Density-matrix bounds for cyanogen bromide (BrCN) as the C–Br bond stretches, (6e, 6o)

The model geometry is linear, with these bond lengths in Å: C–Br 1.78; C–N 1.16. From there C–Br is set to r = 1.5, 1.78, 2.1, 2.6, 3, 3.6 and 4.4 Å, the pieces moving rigidly. At each point H is the Coulomb Hamiltonian of 6 electrons in the 6 natural orbitals of a ¹A₁ CASSCF/cc-pVDZ solution, with 21 inner orbitals (12 a₁, 1 a₂, 4 b₁, 4 b₂) kept full. This finite model is defined by its integrals in double precision, and its lower bounds say nothing about the continuum.

Orbitals at 1.78 Å (C2v labels; main atomic weights):
1 (a₁): σ(C–Br); Br 4p 49%, C 2s 26%
2 (b₁), 3 (b₂): π(C–N); N 2p 53%, C 2p 47%
4 (b₁), 5 (b₂): π*(C–N); C 2p 50%, N 2p 47%
6 (a₁): σ*(C–Br); Br 4p 46%, C 2s 25%

E(r) is H's lowest singlet eigenvalue, in millihartree (mEh) from −2664.670 hartree. The correlation energy will mean its depth below the restricted Hartree–Fock solution of H that is reached from Φ, the closed-shell determinant of these orbitals with most weight in that state. How do the lower bounds hold up along this path, and do MP2 or coupled cluster fall below them?

Energy bounds are rounded outwards (lower ones down, upper ones up), and MP2, CCSD and CCSD(T) energies towards E. The bounds' gaps, and the percentages that follow, come from the printed numbers.

⟨H⟩ is linear in the one- and two-electron density matrices (the moments), so its minimum under conditions that every state obeys is a lower bound, here certified in interval arithmetic. The minimizing moments are called the optimum. With annihilators a, occupations n = a†a and their total N, ⟨B†B⟩ ≥ 0 for any linear combination B of monomials aa (D), a†a† (Q) or a†a (G). For aaa (T1) or a†aa (T2), the three-electron terms cancel in ⟨B†B + BB†⟩ ≥ 0. The moments are spin-invariant, and obey the sum rules ⟨X(N − 6)⟩ = ⟨XS_z⟩ = 0 for X = 1 or a†a.

Full CI gives the trial state Ψ (¹A₁), which is numerically exact, so the gaps below are the lower bounds' own slack.
r | natural occupations | weight of Φ | correlation energy | E ≤
1.5 Å | 1.99 1.94 1.94 0.06 0.06 0.01 | 0.93 | 94.3 | −13.886
1.78 Å | 1.97 1.93 1.93 0.07 0.07 0.03 | 0.92 | 105 | −105.032
2.1 Å | 1.94 1.93 1.93 0.07 0.07 0.06 | 0.90 | 119 | −86.384
2.6 Å | 1.92 1.92 1.77 0.23 0.08 0.08 | 0.82 | 152 | −25.581
3 Å | 1.92 1.92 1.53 0.47 0.08 0.08 | 0.70 | 191 | 2.004
3.6 Å | 1.92 1.92 1.22 0.78 0.08 0.08 | 0.56 | 249 | 14.490
4.4 Å | 1.92 1.92 1.06 0.94 0.08 0.08 | 0.48 | 295 | 16.132

Lower bounds, with each gap as a share of the correlation energy:
r | DQ | DQG | DQG+T1 | DQG+T1+T2
1.5 Å | −298 (301%) | −20.01 (6.5%) | −16.34 (2.6%) | −14.682 (0.84%)
1.78 Å | −445 (324%) | −112.99 (7.6%) | −107.99 (2.8%) | −105.917 (0.84%)
2.1 Å | −486 (336%) | −96.40 (8.4%) | −89.93 (3.0%) | −87.390 (0.85%)
2.6 Å | −465 (289%) | −38.88 (8.7%) | −29.60 (2.6%) | −26.741 (0.76%)
3 Å | −447 (235%) | −13.04 (7.9%) | −2.19 (2.2%) | 0.770 (0.65%)
3.6 Å | −452 (187%) | −0.82 (6.1%) | 10.73 (1.5%) | 13.107 (0.56%)
4.4 Å | −465 (163%) | 1.12 (5.1%) | 12.76 (1.1%) | 14.709 (0.48%)
mean seconds | 0.05 | 0.1 | 0.2 | 0.5

Next is the DQG optimum, uncertified. An eigenvalue is the least value of a condition's mean square over B with coefficients of norm 1 (– if above −10⁻⁵).
r | DQG gap | largest difference from Ψ's occupations | T1 eigenvalue | T2 eigenvalue | gap closed by T1
1.5 Å | 6.124 | 0.0065 | −0.0030 | −0.0046 | 60%
1.78 Å | 7.958 | 0.0078 | −0.0048 | −0.0075 | 63%
2.1 Å | 10.016 | 0.010 | −0.0078 | −0.013 | 65%
2.6 Å | 13.299 | 0.031 | −0.014 | −0.022 | 70%
3 Å | 15.044 | 0.042 | −0.020 | −0.030 | 72%
3.6 Å | 15.31 | 0.045 | −0.022 | −0.032 | 75%
4.4 Å | 15.012 | 0.043 | −0.021 | −0.031 | 78%

At 1.78 Å, Ψ has the leading weights |222000⟩ 0.924, |211110⟩ 0.022, |202200⟩ 0.018 (digits are occupations of that point's natural orbitals, in order). The DQG optimum violates T1, for example on orbitals 1 [σ(C–Br)], 2 [π(C–N)], 4 [π*(C–N)] and 6 [σ*(C–Br)]. Take B₁ = a₆↓a₆↑a₂↑ and B₂ = a₆↓a₄↑a₁↑ (braces are anticommutators).
rounded mean of | Ψ | DQG
{B₁†, B₁} = n₂↑n₆↑n₆↓ + (1−n₂↑)(1−n₆↑)(1−n₆↓) = 1 − n₂↑ − n₆↑ − n₆↓ + n₂↑n₆↑ + n₂↑n₆↓ + n₆↑n₆↓ | 0.0399 | 0.0445
{B₂†, B₂} = n₁↑n₄↑n₆↓ + (1−n₁↑)(1−n₄↑)(1−n₆↓) | 0.0028 | 0.0001
{B₁†, B₂} = [n₆↓ + (1−n₆↓)]a†₂↑a†₆↑a₄↑a₁↑ = a†₂↑a†₆↑a₄↑a₁↑ | 0.0093 | 0.0110
In the last column the cross term's size exceeds the Cauchy–Schwarz limit √(0.0445×0.0001) = 0.0021. For B = B₁ − 3B₂, ⟨B†B + BB†⟩ = 0.0445 + 9×0.0001 − 6×0.0110 = −0.0206, against 0.0093 in Ψ. Alone, this 2×2 block gives E ≥ −112.73, closing 3.3% of the gap.

That optimum also violates T2, for example on orbitals 1 [σ(C–Br)], 2 [π(C–N)], 4 [π*(C–N)] and 6 [σ*(C–Br)]. Take B₁ = a†₄↓a₆↓a₆↑ and B₂ = a†₂↓a₆↑a₁↓.
rounded mean of | Ψ | DQG
{B₁†, B₁} = (1−n₄↓)n₆↑n₆↓ + n₄↓(1−n₆↑)(1−n₆↓) = n₄↓ − n₄↓n₆↑ − n₄↓n₆↓ + n₆↑n₆↓ | 0.0402 | 0.0445
{B₂†, B₂} = n₁↓(1−n₂↓)n₆↑ + (1−n₁↓)n₂↓(1−n₆↑) | 0.0031 | 0.0001
{B₁†, B₂} = −[n₆↑ + (1−n₆↑)]a†₂↓a†₆↓a₄↓a₁↓ = −a†₂↓a†₆↓a₄↓a₁↓ | −0.0093 | −0.0110
In the last column the cross term's size exceeds the Cauchy–Schwarz limit √(0.0445×0.0001) = 0.0021. For B = B₁ + 3B₂, ⟨B†B + BB†⟩ = 0.0445 + 9×0.0001 − 6×0.0110 = −0.0206, against 0.0123 in Ψ. Alone, this 2×2 block gives E ≥ −112.80, closing 2.4% of the gap.

At 3.6 Å, where the DQG gap is largest in mEh, Ψ has the leading weights |222000⟩ 0.558, |220200⟩ 0.349, |112011⟩ 0.014. The DQG optimum violates T1, for example on orbitals 1 [π(C–N)], 3 [σ(C–Br)], 4 [σ*(C–Br)] and 5 [π*(C–N)]. Take B₁ = a₄↓a₄↑a₁↑ and B₂ = a₅↓a₄↑a₃↑.
rounded mean of | Ψ | DQG
{B₁†, B₁} = n₁↑n₄↑n₄↓ + (1−n₁↑)(1−n₄↑)(1−n₄↓) = 1 − n₁↑ − n₄↑ − n₄↓ + n₁↑n₄↑ + n₁↑n₄↓ + n₄↑n₄↓ | 0.382 | 0.374
{B₂†, B₂} = n₃↑n₄↑n₅↓ + (1−n₃↑)(1−n₄↑)(1−n₅↓) | 0.013 | 0.000
{B₁†, B₂} = [n₄↑ + (1−n₄↑)]a†₁↑a†₄↓a₅↓a₃↑ = a†₁↑a†₄↓a₅↓a₃↑ | −0.050 | −0.063
In the last column B₂ has a mean square of about zero, which by Cauchy–Schwarz leaves no room for such a cross term. For B = B₁ + 4B₂, ⟨B†B + BB†⟩ = 0.374 + 16×0.000 − 8×0.063 = −0.130, against 0.190 in Ψ. Alone, this 2×2 block gives E ≥ 0.18, closing 6.5% of the gap.

That optimum also violates T2, for example on orbitals 2 [π(C–N)] and 5, 6 [π*(C–N)]. Take B₁ = a†₅↑a₆↑a₂↑ and B₂ = a†₅↓a₆↑a₂↓.
rounded mean of | Ψ | DQG
{B₁†, B₁} = n₂↑(1−n₅↑)n₆↑ + (1−n₂↑)n₅↑(1−n₆↑) = n₅↑ − n₂↑n₅↑ + n₂↑n₆↑ − n₅↑n₆↑ | 0.008 | 0.000
{B₂†, B₂} = n₂↓(1−n₅↓)n₆↑ + (1−n₂↓)n₅↓(1−n₆↑) | 0.009 | −0.001
{B₁†, B₂} = −[n₆↑ + (1−n₆↑)]a†₂↑a†₅↓a₅↑a₂↓ = −a†₂↑a†₅↓a₅↑a₂↓ | −0.004 | −0.007
The last column's −0.001 for B₂ is already impossible, and the cross term makes it worse. For B = B₁ + B₂, ⟨B†B + BB†⟩ = 0.000 − 0.001 − 2×0.007 = −0.015, against 0.009 in Ψ. Alone, this 2×2 block gives E ≥ −0.42, closing 2.6% of the gap.

At 4.4 Å, Ψ has the leading weights |222000⟩ 0.480, |220200⟩ 0.427, |121110⟩ 0.013. The DQG optimum violates T1, for example on orbitals 1 [π(C–N)], 3 [σ(C–Br)], 4 [σ*(C–Br)] and 5 [π*(C–N)]. Take B₁ = a₄↓a₄↑a₁↑ and B₂ = a₅↓a₄↑a₃↑.
rounded mean of | Ψ | DQG
{B₁†, B₁} = n₁↑n₄↑n₄↓ + (1−n₁↑)(1−n₄↑)(1−n₄↓) = 1 − n₁↑ − n₄↑ − n₄↓ + n₁↑n₄↑ + n₁↑n₄↓ + n₄↑n₄↓ | 0.460 | 0.461
{B₂†, B₂} = n₃↑n₄↑n₅↓ + (1−n₃↑)(1−n₄↑)(1−n₅↓) | 0.014 | 0.000
{B₁†, B₂} = [n₄↑ + (1−n₄↑)]a†₁↑a†₄↓a₅↓a₃↑ = a†₁↑a†₄↓a₅↓a₃↑ | −0.054 | −0.068
In the last column B₂ has a mean square of about zero, which by Cauchy–Schwarz leaves no room for such a cross term. For B = B₁ + 5B₂, ⟨B†B + BB†⟩ = 0.461 + 25×0.000 − 10×0.068 = −0.219, against 0.270 in Ψ. Alone, this 2×2 block, the better of two tried, gives E ≥ 1.99, closing 5.8% of the gap.

MP2, CCSD (iterated from the CISD amplitudes) and CCSD(T) are floating-point values for the same H, on the restricted Hartree–Fock solution that Φ relaxes to. A value below a lower bound is marked with the first rung that shows it. A ? means that the printed bounds do not decide. Unmarked values lie above E.
r | HOMO–LUMO gap (hartree) | MP2 | CCSD | CCSD(T)
1.5 Å | 0.80 | −0.2 | −12.83 | −12.96
1.78 Å | 0.80 | −88.4 | −103.85 | −104.02
2.1 Å | 0.59 | −63.9 | −85.15 | −85.34
2.6 Å | 0.41 | 14.6 | −24.62 | −24.92
3 Å | 0.33 | 62.0 | 2.21 | 1.68 ?
3.6 Å | 0.22 | 91.4 | 13.21 ? | 12.1 < DQG+T1+T2
4.4 Å | 0.15 | 72.2 | 13.7 < DQG+T1+T2 | 11.8 < DQG+T1
CCSD(T) is below this H's exact energy at 3.6 Å and 4.4 Å, at 4.4 Å by at least 14.709 − 11.8 = 2.909 mEh (0.99% of the correlation energy). CCSD is below this H's exact energy at 4.4 Å, by at least 14.709 − 13.7 = 1.009 mEh (0.34% of the correlation energy).

One point's lower bound and another's upper bound enclose E(4.4 Å) − E(1.78 Å), which the trial energies put at 121.164.
conditions | at least | at most | width over that
DQG | 1.12 − (−105.032) = 106.152 | 16.132 − (−112.99) = 129.122 | 19%
DQG+T1 | 12.76 − (−105.032) = 117.792 | 16.132 − (−107.99) = 124.122 | 5.2%
DQG+T1+T2 | 14.709 − (−105.032) = 119.741 | 16.132 − (−105.917) = 122.049 | 1.9%
DQG proves that 1.78 Å is the lowest of these points in this orbital space, whereas DQ cannot rule out 1.5 Å, 2.1 Å, 2.6 Å, 3 Å, 3.6 Å or 4.4 Å.